The Hartree–Fock weight in AsH₂, from energy moments

AsH₂ lies in the yz plane, with z pointing from As along the bisector of its two equal bonds. It has As–H = 1.54 Å and ∠HAsH = 91°. Ĥ is the Coulomb Hamiltonian of 7 electrons (28 more are frozen) in 6 orbitals: 8a₁² 4b₂² 9a₁² 4b₁¹ of Hartree–Fock (ROHF) in cc-pVDZ, and the 2 virtual combinations closest to the STO-3G space. Its rounded integrals define a finite-basis problem, not the continuum one. Energies are in mEh, with totals counted from E(ROHF) = −2235.306 Eh. The spin-averaged Fock levels are 8a₁ −793 (73% on As), 4b₂ −489 (57% on H), 9a₁ −405 (76% on As), 4b₁ −153 (100% on As), 5b₂ 318 (58% on As) and 10a₁ 410 (51% on As). Percentages are uncertified weights of orbitals on sets of like atoms and, below, of vectors in excitations i → a of the ROHF determinant (only the largest are listed).

ψ is the lowest of 49 ²B₁ states (in C₂v), with energy E₀. Bound w = |⟨Φ|ψ⟩|², for the ROHF determinant Φ, from its Lanczos coefficients a_k (diagonal) and b_k, which encode its energy moments, and a sharp floor under the second level. Bounds are rounded outwards. Widths are taken from the printed bounds; other table entries, intermediate steps and diagnostics use unrounded values.

As exceptions, (V/D)², the share of the variance and the share of the slack come from the printed numbers.

The second ²B₁ level (70% 4b₂ → 5b₂), rounded down, is β = 370. A verified Cholesky factorization of Ĥ − β plus a rank-one term proves that only ψ lies below it (this step needs the whole matrix, and is not timed below). So w is Φ's whole weight below 370. These are the heaviest excitations in ψ, each with the norm V and mean energy D of its part of ĤΦ, and the first-order weight (V/D)² (all uncertified):
excitation | coupling V | energy D | (V/D)² | weight in ψ
4b₂ 9a₁ → 5b₂ 10a₁ | 94 | 1099 | 0.0073 | 0.0092
4b₂² → 5b₂² | 80 | 1044 | 0.0059 | 0.0060
9a₁² → 5b₂² | 60 | 915 | 0.0043 | 0.0037
8a₁ 4b₂ → 5b₂ 10a₁ | 66 | 1521 | 0.0019 | 0.0029
4b₂² → 10a₁² | 65 | 1166 | 0.0031 | 0.0028

Their V² make up 71% of the variance, b₁² = 196.55². With a₁ = 0, Cantelli's inequality gives w ≥ 370²/(370² + 196.55²) ≈ 0.779. Next, a₂ = 1159.60, so the Ritz values are 579.8 ∓ √(579.8² + 196.55²) = −32.41 and 1192.01. As E₀ is below the first, averaging (Ĥ − 1192.01)² in Φ gives w ≤ (196.55² + 1192.01²)/1224.42² ≈ 0.974 (Gauss). For the other side, the pivots of the Lanczos matrix minus β start from d₁ = −370, with d₂ = 1159.60 − 370 + 196.55²/370 = 894.0. Closing the chain with a* = β + b₂²/d₂ = 370 + 366.39²/894.0 = 520.2 makes β an eigenvalue, with the levels −40.2, 370 and 1350 (Gauss–Radau) and the lowest eigenvector (1, −0.2047, 0.1338). No spectrum with these moments has less weight below β (Chebyshev–Markov–Stieltjes), so w ≥ 1/(1 + 0.2047² + 0.1338²) ≈ 0.943.

Repeating this for 7 steps (0.2 ms to find a_k and b_k), the lowest levels also enclose E₀ (Lehmann, Ritz). The last column uses the uncertified w = 0.96654:
k | a_k | b_k | d_k | a* | E₀ ≥ | E₀ ≤ | w ≥ | w ≤ | width/(1 − w)
1 | 0 | 197 | −370 | 266 | −104.5 | 0 | 0.779 | 1 | 6.6
2 | 1160 | 366 | 894 | 520 | −40.3 | −32.4 | 0.943 | 0.974 | 0.93
3 | 1722 | 615 | 1202 | 685 | −35.6 | −34.5 | 0.9636 | 0.9688 | 0.16
4 | 1711 | 774 | 1026 | 954 | −35.11 | −34.88 | 0.9661 | 0.9676 | 0.045
5 | 1392 | 594 | 438 | 1177 | −35.061 | −35.011 | 0.96647 | 0.96689 | 0.013
6 | 1465 | 478 | 288 | 1163 | −35.0558 | −35.0485 | 0.966521 | 0.966596 | 0.0022
7 | 1569 | 486 | 407 | 951 | −35.0548 | −35.0536 | 0.966531 | 0.966545 | 0.00042

At k = 3, 57% of the slack is in the lower bound, whose spectrum puts 0.0094 at 370. The true second level has 0.0024, and the heaviest excited levels have 0.0040 at 837 (59% 8a₁ → 10a₁), 0.0079 at 930 (32% 9a₁² → 5b₂²) and 0.0089 at 1063 (31% 4b₂ 9a₁ → 5b₂ 10a₁), uncertified. Lowering β to 167 or 46 would leave w ≥ 0.953 or 0.895. Knowing E₀ = −35.05 would give Eckart's w ≥ 370/405.05 ≈ 0.913, and Gordon's w ≤ 1/(1 + (35.05/196.55)²) ≈ 0.970, and then [0.9630, 0.9673] at k = 2, [0.96619, 0.96680] at k = 3 and [0.966491, 0.966583] at k = 4.

Varying ∠HAsH, with new orbitals each time:
∠HAsH | b₁ | a₂ | b₂ | β | w ≥ (Cantelli) | w at k = 2 | w later | heaviest excitation
91° | 197 | 1160 | 366 | 370 | 0.779 | [0.943, 0.974] | [0.9661, 0.9676] at k = 4 | 0.92% 4b₂ 9a₁ → 5b₂ 10a₁
120° | 198 | 1145 | 380 | 306 | 0.704 | [0.928, 0.973] | [0.9637, 0.9657] at k = 4 | 1.0% 4b₂ 9a₁ → 10a₁ 5b₂
140° | 202 | 1113 | 415 | 208 | 0.514 | [0.875, 0.970] | [0.9571, 0.9587] at k = 5 | 1.1% 4b₂ 9a₁ → 10a₁ 5b₂
160° | 206 | 1066 | 449 | 112 | 0.228 | [0.722, 0.967] | [0.9434, 0.9468] at k = 6 | 1.1% 4b₂² → 10a₁²

So w falls at each step from 91° to 160°.